Where Temple's bound loses for ¹A₁, ³B₂ and ¹B₂ in He₂H₂⁴⁺ (R × 5R/4 rectangle, R = 1.5 bohr)

Two electrons move in the continuum around fixed nuclei: He(1), H(1), H(2) and He(2) go round a rectangle, whose side He(1)–H(1) is R and whose side H(1)–H(2) is 5R/4, where R = 1.5. In atomic units Ĥ = h₁ + h₂ + 1/r₁₂, with h = −∇²/2 − 2/r_He(1) − 1/r_H(1) − 1/r_H(2) − 2/r_He(2). Energies omit the nuclear repulsion, 2·2/1.5 + 1/1.875 + 4/1.875 + 2·2/2.401 ≈ 6.999. The point group is C2v, with He(1) at (0, −0.94, −0.50), H(1) at (0, −0.94, 1.00), H(2) at (0, 0.94, 1.00) and He(2) at (0, 0.94, −0.50). In each of the sectors ¹A₁ (totally symmetric), ³B₂ (transforming like y) and ¹B₂, the levels are E₀ ≤ E₁ ≤ …, with each multiplet counted once. How is a trial function's residual spread over kinetic energy, and what does weighting it gain?

Bounds are rounded outwards (lower ones and ρ down, upper ones up), and gaps and percentages come from the printed numbers. Gaps, w and w·m are rounded up, and shares of ‖r‖² down.

Certified lower bounds on the levels of h include −4.427 (1a₁), −3.908 (1b₂), −2.977 (2a₁) and −2.356 (2b₂). Their sums bound the levels of Ĥ, as the repulsion is positive. Bazley's projection, 1/r₁₂ ≥ (Q r₁₂ Q)⁻¹ with Q spanned by the pairs of 39 orbitals, restores part of it:

sector | some low configurations without repulsion | Bazley's E₀ ≥ | Bazley's E₁ ≥
¹A₁ | (1a₁)² −8.854, (1b₂)² −7.816, 1a₁ 2a₁ −7.404 | −8.086 | −6.993
³B₂ | 1a₁ 1b₂ −8.335, 1b₂ 2a₁ −6.885, 1a₁ 2b₂ −6.783 | −7.799 | −6.382
¹B₂ | 1a₁ 1b₂ −8.335, 1b₂ 2a₁ −6.885, 1a₁ 2b₂ −6.783 | −7.281 | −6.414

For a normalized ψ of K symmetrized correlated Gaussians, λ = ⟨Ĥ⟩ is an upper bound and r = (Ĥ − λ)ψ is the residual. If λ < ρ ≤ E₁, then (Ĥ − E₀)(Ĥ − ρ) ≥ 0, which gives Temple's E₀ ≥ λ − ‖r‖²/(ρ − λ). Even with half its kinetic energy, h is certified to stay above −7. So with T the electrons' kinetic energy and any s > 0, Ĥ + c ≥ (T + s)/2 for c = 14 + s/2. Dividing the product by Ĥ + c discounts the residual's short wavelengths, and gives the weighted bound E₀ ≥ λ − μ(ρ + c)/(ρ − λ) for a certified μ ≥ 2⟨r|(T + s)⁻¹|r⟩. Both norms are rounded up far enough to cover the rounding of λ.

Both norms come from m(t) = ⟨r|exp(−tT)|r⟩, in which kinetic energies above about 1/t are damped: ‖r‖² = m(0), and μ must be at least 2∫exp(−st)m(t)dt over t > 0. That integrand is convex, so trapezoids overestimate it, and any μ ≥ Σ w·m will do. The weight w is exp(−st) times the lengths of the intervals beside t, with 2/s for the unbounded one. Each sector's first table has m for several bases, and that sum for the largest, all rounded up. Its second compares some smaller bases' gaps with their error, estimated by the height δ of their λ above the best one.

¹A₁ has ρ = −6.993, s = 2 and c = 15:

t | m, K = 16 | m, K = 64 | m, K = 256 | w | w·m
0 | 2.42 | 0.467 | 0.0704 | 5.00×10⁻⁶ | 3.52×10⁻⁷
5×10⁻⁶ | not computed | not computed | 0.00383 | 2.00×10⁻⁵ | 7.66×10⁻⁸
2×10⁻⁵ | not computed | not computed | 0.00155 | 9.50×10⁻⁵ | 1.48×10⁻⁷
0.0001 | not computed | 0.0476 | 0.000519 | 0.000480 | 2.50×10⁻⁷
0.0005 | 0.542 | 0.0172 | 0.000201 | 0.00190 | 3.82×10⁻⁷
0.002 | 0.212 | 0.00585 | 8.66×10⁻⁵ | 0.00947 | 8.21×10⁻⁷
0.01 | 0.0696 | 0.00167 | 2.76×10⁻⁵ | 0.0471 | 1.30×10⁻⁶
0.05 | 0.0156 | 0.000403 | 6.03×10⁻⁶ | 0.172 | 1.04×10⁻⁶
0.2 | 0.00273 | 6.48×10⁻⁵ | 8.93×10⁻⁷ | 0.637 | 5.69×10⁻⁷
1 | 0.000131 | 3.39×10⁻⁶ | 3.66×10⁻⁸ | 0.244 | 8.94×10⁻⁹

The sum is at most 4.95×10⁻⁶. With μ = 4.95×10⁻⁶ and λ = −8.0631448 the gap is 4.95×10⁻⁶·8.007/1.0701448 ≤ 0.0000371, against Temple's 0.0704/1.0701448 ≤ 0.0658. So E₀ ∈ [−8.0631819, −8.0631448].

K | λ | δ | ‖r‖² | μ | Temple gap/δ | weighted gap/δ
2 | −7.918 | 0.145 | 7.61 | 0.259 | 57 | 15
4 | −7.999 | 0.0641 | 5.29 | 0.121 | 82 | 15
8 | −8.042 | 0.0211 | 3.76 | 0.0446 | 170 | 16
16 | −8.0581 | 0.00504 | 2.42 | 0.0121 | 451 | 18
64 | −8.06302 | 0.000125 | 0.467 | 0.000349 | 3492 | 21

³B₂ has ρ = −6.382, s = 2 and c = 15:

t | m, K = 16 | m, K = 64 | m, K = 256 | w | w·m
0 | 1.71 | 0.410 | 0.0744 | 5.00×10⁻⁶ | 3.72×10⁻⁷
5×10⁻⁶ | not computed | not computed | 0.00190 | 2.00×10⁻⁵ | 3.80×10⁻⁸
2×10⁻⁵ | not computed | 0.0519 | 0.000829 | 9.50×10⁻⁵ | 7.88×10⁻⁸
0.0001 | not computed | 0.0197 | 0.000318 | 0.000480 | 1.53×10⁻⁷
0.0005 | 0.220 | 0.00614 | 0.000113 | 0.00190 | 2.15×10⁻⁷
0.002 | 0.108 | 0.00230 | 4.56×10⁻⁵ | 0.00947 | 4.32×10⁻⁷
0.01 | 0.0295 | 0.000771 | 1.44×10⁻⁵ | 0.0471 | 6.79×10⁻⁷
0.05 | 0.00734 | 0.000178 | 2.82×10⁻⁶ | 0.172 | 4.86×10⁻⁷
0.2 | 0.00163 | 2.62×10⁻⁵ | 3.43×10⁻⁷ | 0.637 | 2.19×10⁻⁷
1 | 0.000122 | 1.47×10⁻⁶ | 1.65×10⁻⁸ | 0.244 | 4.03×10⁻⁹

The sum is at most 2.68×10⁻⁶. With μ = 2.68×10⁻⁶ and λ = −7.7922880 the gap is 2.68×10⁻⁶·8.618/1.4102880 ≤ 0.0000164, against Temple's 0.0744/1.4102880 ≤ 0.0528. So E₀ ∈ [−7.7923044, −7.7922880].

K | λ | δ | ‖r‖² | μ | Temple gap/δ | weighted gap/δ
4 | −7.748 | 0.0443 | 5.84 | 0.0849 | 97 | 12
8 | −7.781 | 0.0113 | 3.79 | 0.0237 | 240 | 13
16 | −7.7898 | 0.00249 | 1.71 | 0.00603 | 488 | 15
32 | −7.79189 | 0.000398 | 1.04 | 0.00101 | 1853 | 16
64 | −7.792235 | 5.30×10⁻⁵ | 0.410 | 0.000140 | 5486 | 16

¹B₂ has ρ = −6.414, s = 2 and c = 15:

t | m, K = 16 | m, K = 64 | m, K = 256 | w | w·m
0 | 2.15 | 0.437 | 0.0844 | 5.00×10⁻⁶ | 4.22×10⁻⁷
5×10⁻⁶ | not computed | not computed | 0.00528 | 2.00×10⁻⁵ | 1.06×10⁻⁷
2×10⁻⁵ | not computed | not computed | 0.00205 | 9.50×10⁻⁵ | 1.95×10⁻⁷
0.0001 | not computed | 0.0498 | 0.000720 | 0.000480 | 3.46×10⁻⁷
0.0005 | 0.497 | 0.0190 | 0.000269 | 0.00190 | 5.12×10⁻⁷
0.002 | 0.243 | 0.00686 | 0.000103 | 0.00947 | 9.76×10⁻⁷
0.01 | 0.0845 | 0.00191 | 3.40×10⁻⁵ | 0.0471 | 1.61×10⁻⁶
0.05 | 0.0153 | 0.000489 | 8.49×10⁻⁶ | 0.172 | 1.47×10⁻⁶
0.2 | 0.00303 | 7.62×10⁻⁵ | 1.21×10⁻⁶ | 0.637 | 7.71×10⁻⁷
1 | 0.000232 | 3.55×10⁻⁶ | 5.70×10⁻⁸ | 0.244 | 1.40×10⁻⁸

The sum is at most 6.43×10⁻⁶. With μ = 6.43×10⁻⁶ and λ = −7.2106294 the gap is 6.43×10⁻⁶·8.586/0.7966294 ≤ 0.0000694, against Temple's 0.0844/0.7966294 ≤ 0.106. So E₀ ∈ [−7.2106988, −7.2106294].

K | λ | δ | ‖r‖² | μ | Temple gap/δ | weighted gap/δ
2 | −7.086 | 0.125 | 7.16 | 0.223 | 85 | 23
4 | −7.153 | 0.0576 | 5.31 | 0.109 | 125 | 22
8 | −7.188 | 0.0226 | 3.76 | 0.0428 | 215 | 21
32 | −7.2095 | 0.00113 | 1.09 | 0.00270 | 1213 | 26
64 | −7.21048 | 0.000149 | 0.437 | 0.000393 | 3682 | 28

At most 2.72 m(t) of ‖r‖² can lie at kinetic energies T < 1/t, so the rest lies higher. That share is shown for the largest basis, using a lower bound on its ‖r‖². The table also gives the factors by which the error and the two norms fall as K grows, and the enclosure's width relative to the ionization energy (the ion's ground energy, from a separate trial function, less this level's upper bound: −4.426 + 8.063 = 3.637 for ¹A₁, −4.426 + 7.792 = 3.366 for ³B₂, −4.426 + 7.210 = 2.784 for ¹B₂).

sector | share of ‖r‖² | K | δ falls by | μ by | ‖r‖² by | width | seconds for the largest basis
¹A₁ | 1 − 2.72·0.00383/0.0703 ≥ 85% at T > 200000 | 8 → 64 | 169 | 128 | 8.1 | 0.0010% | 52
³B₂ | 1 − 2.72·0.00190/0.0743 ≥ 93% at T > 200000 | 16 → 64 | 47 | 43 | 4.2 | 0.00049% | 52
¹B₂ | 1 − 2.72·0.00528/0.0842 ≥ 82% at T > 200000 | 8 → 64 | 152 | 109 | 8.6 | 0.0025% | 57